Moment hierarchy for the spin-1/2 Heisenberg model on the stacked triangular lattice, J = (1, 1)

Spins 1/2 sit on the infinite stacked triangular lattice (identical layers directly above each other). Its 3D cell has one site (A), and A(1,0,0) is A shifted by (1,0,0) cells. Each cell's four bonds form two symmetry classes:
class 1, J₁ = 1: A–A(1,0,0), A–A(0,1,0), A–A(1,−1,0) (in a layer, making sheets)
class 2, J₂ = 1: A–A(0,0,1) (between layers, making chains)
H = Σ J Sᵢ·Sⱼ counts each bond once, with ħ = 1. Bound the ground-state energy per site, e.

Bounds and proved ranges are rounded outwards (lower ends down, upper ends up), and a tiny safety margin can shift even round values. Gaps and percentages come from the printed numbers.

Let c₁, c₂ be the means of ⟨S·S⟩ over each class. Then e = 3c₁ + c₂. Squares give a first bound. Their four-spin terms cancel by S×S = iS, and an unbonded pair is given its extreme S·S.
Let S be A's spin, and L₁ the sum over A(1,0,0), A(−1,0,0), A(0,1,0), A(0,−1,0), A(1,−1,0), A(−1,1,0) and L₂ the sum over A(0,0,1), A(0,0,−1). For U = −4.03 S − 0.43 L₁ − 0.56 L₂ + iS×(0.91 L₁ + L₂) and V = 2.01 + S·(0.91 L₁ + L₂),
  0 ≤ U†·U + V² = 16.220775 + 12.8479 S·L₁ + 14.4736 S·L₂ + 0.805975 L₁² + 1.8466 L₁·L₂ + 1.0636 L₂².
On average S·L₁ = 6c₁, S·L₂ = 2c₂, L₁² ≤ 9 + 12c₁, L₁·L₂ ≤ 3 and L₂² ≤ 2, so 86.7591 c₁ + 28.9472 c₂ ≥ −31.14155.
Multiplying by 0.03458 gives e ≥ −1.07688 + R, with the remainder R = −0.00013 c₁ − 0.001 c₂ (rounded away from zero). Since c₁ ≤ 1/4 and c₂ ≤ 1/4, R ≥ −0.00029. So e ≥ −1.0772.

Any state bounds e from above. These repeat a unit along the given cell vectors, perhaps with commuting or disjoint gates on top, so that interval arithmetic can evaluate them on the infinite lattice.
optimized unit | repeated by | e ≤
six unentangled spins | (2,−1,0) (1,1,0) (0,0,2) | −0.625 + 10⁻⁶
six spins with 24 commuting gates exp(−iθSᶻSᶻ), one a bond, in local axes | (2,−1,0) (1,1,0) (0,0,2) | −0.7573
one 6-site cluster | (2,−1,0) (1,1,0) (0,0,2) | −0.6871
one 6-site cluster joined by two 3-site gates | (2,−1,0) (1,1,0) (0,0,2) | −0.7224

The matrix ⟨P†Q⟩ over any list of operators is positive semidefinite in every state. A ground state averaged over symmetries keeps its energy, so entries can be equated under translations and 24 point operations, and many vanish or coincide by spin symmetries and time reversal. Optimizing over the remaining entries, or moments, is a semidefinite program, whose dual certificate is verified in interval arithmetic. The list is centred on A, with 1 included, and reach is the sum of an operator's sites' distances from the centre, in bonds. For example, with A, A(1,0,0), A(0,0,1) as sites 0 to 2, the matrix's real part, summed over components, includes
P \ Q | S₀ | S₁ | S₂ | iS₀×S₁ | iS₀×S₂
S₀ | 3/4 | c₁ | c₂ | −c₁ | −c₂
S₁ | c₁ | 3/4 | ⟨S₁·S₂⟩ | c₁ | 0
S₂ | c₂ | ⟨S₁·S₂⟩ | 3/4 | 0 | c₂
iS₀×S₁ | −c₁ | c₁ | 0 | 3/8 − (1/2)c₁ | (1/2)⟨S₁·S₂⟩
iS₀×S₂ | −c₂ | 0 | c₂ | (1/2)⟨S₁·S₂⟩ | 3/8 − (1/2)c₂

rung | operators added (how many) | moments | e ≥ | relative gap to −0.7573 | uncertified c₁, c₂ | seconds
1 | Sᵢ to reach 1 (9) | 6 | −1.8751 | 148% | −0.38, −0.75 | <0.1
2 | Sᵢ to reach 2 (35) | 21 | −1.8751 | 148% | −0.38, −0.75 | <0.1
3 | Sᵢ·Sⱼ on bonds to reach 5 (198) | 207 | −1.2638 | 67% | −0.25, −0.52 | 0.6
4 | Sᵢ×Sⱼ on bonds to reach 4 (82) | 345 | −0.8962 | 18% | −0.18, −0.35 | 0.6
5 | rank-2 SᵢSⱼ on bonds to reach 5 (198) | 569 | −0.8962 | 18% | −0.18, −0.35 | 1
6 | products of spins two steps apart to reach 2 (144) | 1307 | −0.8659 | 14% | −0.17, −0.34 | 4
7 | three-spin products to reach 2 (112) | 1307 | −0.8584 | 13% | −0.17, −0.35 | 4
8 | Sᵢ to reach 3 (91); Sᵢ·Sⱼ on bonds to reach 6 (252); Sᵢ×Sⱼ on bonds to reach 6 (252); rank-2 SᵢSⱼ on bonds to reach 6 (252) | 1758 | −0.8437 | 11% | −0.17, −0.34 | 13
Rank 2 is the symmetric traceless part of the tensor product, and pairs two steps apart get all three products. Three-spin products live on connected triples, as Sᵢ(Sⱼ·Sₖ) and Sᵢ·(Sⱼ×Sₖ). The levels of a two-arm star require 2c₂ ≥ −1, but rungs 1, 2 and 3 have −1.50, −1.50 and −1.04. Rung 4 has −0.70.

Starting from rung 7's −0.8584, each group of operators is either dropped or extended by one shell, and the extensions' gains were used to choose rung 8:
operators | e ≥ if dropped | next reach (how many) | moments | e ≥ if extended
Sᵢ | −0.8730 | 3 (91) | 1461 | −0.8494
Sᵢ·Sⱼ on bonds | −0.8608 | 6 (252) | 1409 | −0.8581
Sᵢ×Sⱼ on bonds | −0.8724 | 5 (198) | 1307 | −0.8495
rank-2 SᵢSⱼ on bonds | −0.8584 | 6 (252) | 1604 | −0.8584
products of spins two steps apart | −0.8799 | 3 (288) | 1729 | −0.8550
three-spin products | −0.8659 | 3 (312) | 1495 | −0.8484
Dropping products of spins two steps apart costs most, 0.0215 or 21% of that rung's gap. Of the extensions that were run, that of three-spin products gains most, 0.01 or 9.9% of that rung's gap. Adding Sᵢ·Sⱼ on bonds gained 0.6113 at first, but only 0.0024 of that is lost by dropping them now.

Rung 8 raises the −1.0772 worked out above to −0.8437, with a separate certificate that isn't printed. So −0.8437 ≤ e ≤ −0.7573, which is 0.1323 to 0.2187 below the unentangled state's −0.625. Diagonalizing 16 sites with periods (2,−2,−1) (1,2,−1) (1,0,2) gives an uncertified −0.7401, which the upper bound rules out for the infinite lattice. Minimizing and maximizing a mean under rung 7 and e ≤ −0.7573 bounds it too.
symmetry-averaged mean | rung 8, uncertified | best trial state | proved range
c₁ | −0.169 | −0.148 | −0.200 to −0.102
c₂ | −0.338 | −0.313 | −0.449 to −0.159
S·S on A–A(1,0,1) (2 steps) | 0.112 | not run | 0.041 to 0.139
S·S on A–A(1,1,0) (2 steps) | 0.182 | not run | ≥ −0.082
S·S on A–A(1,1,1) (3 steps) | −0.189 | not run | −0.325 to 0.125
S·S on A–A(2,0,1) (3 steps) | 0.074 | not run | −0.280 to 0.233
S·S on A–A(1,1,2) (4 steps) | 0.192 | not run | not run

At other values of J₂, rung 7 and a state with commuting gates, its repeating unit and angles chosen afresh for each row, give these bounds, beside the rung's uncertified means:
J₂ | e ≥ | e ≤ | relative gap | c₁ | c₂ | S·S on A–A(1,0,1)
0.25 | −0.6403 | −0.5526 | 16% | −0.20 | −0.20 | 0.09
0.5 | −0.7008 | −0.6132 | 14% | −0.19 | −0.27 | 0.11
0.75 | −0.7750 | −0.6819 | 14% | −0.18 | −0.32 | 0.12
1.25 | −0.9483 | −0.8379 | 13% | −0.16 | −0.37 | 0.12
1.5 | −1.0430 | −0.9225 | 13% | −0.15 | −0.39 | 0.12
2 | −1.2425 | −1.1004 | 13% | −0.14 | −0.41 | 0.11